Temple and Lehmann bounds for a spiked oscillator in the p wave

In the continuum in three dimensions, H = −∇² + V(r) (ħ = 1, mass ½), with V(r) = r² + 10/√r. Bound the lowest level E with ℓ = 1, using N-term polynomials in r times r² e^(−1.5r) or in r² times r² e^(−0.35r²) as reduced radial functions. Errors are relative to the kinetic energy.

Bounds are rounded outwards (lower ones down, upper ones up), and Temple's parameter ρ is rounded down. Errors and the gap come from the printed numbers.

Temple's bound, E ≥ ⟨H⟩ − σ²/(ρ − ⟨H⟩) with σ² = ⟨H²⟩ − ⟨H⟩², follows from (H − E)(H − ρ) ≥ 0. It needs a ρ above ⟨H⟩ and no higher than the rest of this sector's spectrum. Interval arithmetic shows V ≥ 8.221 + 0.692224r². That harmonic potential, a constant plus b²r² with b = 0.832, adds b(4n + 5) to that constant for n nodes. It therefore has its second level at 8.221 + 0.832·9 ≈ 15.709, so take ρ = 15.7. For reference, node counting gives 13.047002 < E < 13.047003, with a kinetic energy near 1.76. The tables give the N-term Ritz upper bound, that state's variance and Temple bound, and Lehmann's lower bound. Brackets give errors from the middle of the node count's interval.

For u = r² e^(−1.5r), Hu/u = 6/r + 10/√r − 2.25 + r². ⟨1/r⟩ = 3/4 = 0.75, ⟨1/√r⟩ = 35√3 √π/128 ≈ 0.839448 and ⟨r²⟩ = 10/3 ≈ 3.33333, so ⟨H⟩ ≈ 13.9778. The square is 36/r² + 120/r^(3/2) + 73/r − 45/√r + 5.0625 + 12r + 20r^(3/2) − 4.5r² + r⁴, so ⟨H²⟩ ≈ 27.0000 + 86.3432 + 54.7500 − 37.7751 + 5.0625 + 20.0000 + 46.1696 − 15.0000 + 20.7407 ≈ 207.291 and σ² ≈ 11.912. Temple subtracts 11.912/1.7222 ≈ 6.917.
With u normalized and ru added, the matrices of 1, H and H² are S ≈ [[1, 1.66667], [1.66667, 3.33333]], H ≈ [[13.9778, 22.6195], [22.6195, 47.3256]] and G ≈ [[207.291, 315.001], [315.001, 706.148]]. From the unrounded entries, Ritz's equation is λ² − 33.3359λ + 269.759 ≈ 0. Lehmann's bound, the best Temple bound in the span, is the root below ρ of det(G − ρH − λ(H − ρS)), here λ² − 40.4943λ + 293.517 ≈ 0.
N | Ritz | its σ² | its Temple bound | Lehmann
1 | 13.98 (53%) | 11.9 | 7.06 (340%) | 7.06 (340%)
2 | 13.83 (44%) | 8.50 | 9.28 (214%) | 9.45 (204%)
3 | 13.22 (9.8%) | 3.002 | 12.00 (59%) | 12.44 (34%)
4 | 13.167 (6.8%) | 3.01 | 11.97 (61%) | 12.55 (28%)
6 | 13.068 (1.2%) | 0.712 | 12.79 (15%) | 12.94 (6.1%)
8 | 13.058 (0.62%) | 0.483 | 12.87 (10%) | 12.980 (3.8%)
At N = 8 (80 ms), the Ritz state's innermost 1% of probability carries 49% of σ², and its outermost 1% carries 39%.

For u = r² e^(−0.35r²), Hu/u = 10/√r + 3.5 + 0.51r². ⟨1/√r⟩ ≈ 0.7795956 and ⟨r²⟩ = 25/7 ≈ 3.571429, so ⟨H⟩ ≈ 13.117385. The square is 100/r + 70/√r + 12.25 + 10.2r^(3/2) + 3.57r² + 0.2601r⁴, so ⟨H²⟩ ≈ 62.93798 + 54.57170 + 12.25000 + 25.55960 + 12.75000 + 4.64464 ≈ 172.71392 and σ² ≈ 0.64813. Temple subtracts 0.64813/2.5826 ≈ 0.2510.
Adding r²u gives S ≈ [[1, 3.57143], [3.57143, 17.8571]], H ≈ [[13.1174, 46.6656], [46.6656, 251.674]] and G ≈ [[172.714, 610.75], [610.75, 3604.8]]. From the unrounded entries, Ritz's equation is λ² − 29.90722λ + 220.2322 ≈ 0. Lehmann's is λ² − 30.93081λ + 232.4779 ≈ 0.
N | Ritz | its σ² | its Temple bound | Lehmann
1 | 13.118 (4.0%) | 0.648 | 12.86 (11%) | 12.86 (11%)
2 | 13.116 (3.9%) | 0.630 | 12.87 (10%) | 12.87 (10%)
3 | 13.068724 (1.2%) | 0.2702961 | 12.965 (4.7%) | 12.987 (3.4%)
4 | 13.0527 (0.32%) | 0.0960 | 13.016 (1.8%) | 13.023 (1.4%)
6 | 13.04787 (0.049%) | 0.0242 | 13.0387 (0.47%) | 13.0395 (0.43%)
8 | 13.04733 (0.019%) | 0.0121 | 13.0427 (0.24%) | 13.0429 (0.23%)
At N = 8 (0.1 s), the Ritz state's innermost 1% of probability carries 68% of σ², and its outermost 1% carries 10%. The node count's ρ = 16.61 would take Lehmann's bound to 13.04618 (0.047%).

With ρ = 15.7, the tables give at best 13.0429 ≤ E ≤ 13.04733, a gap of 0.25%.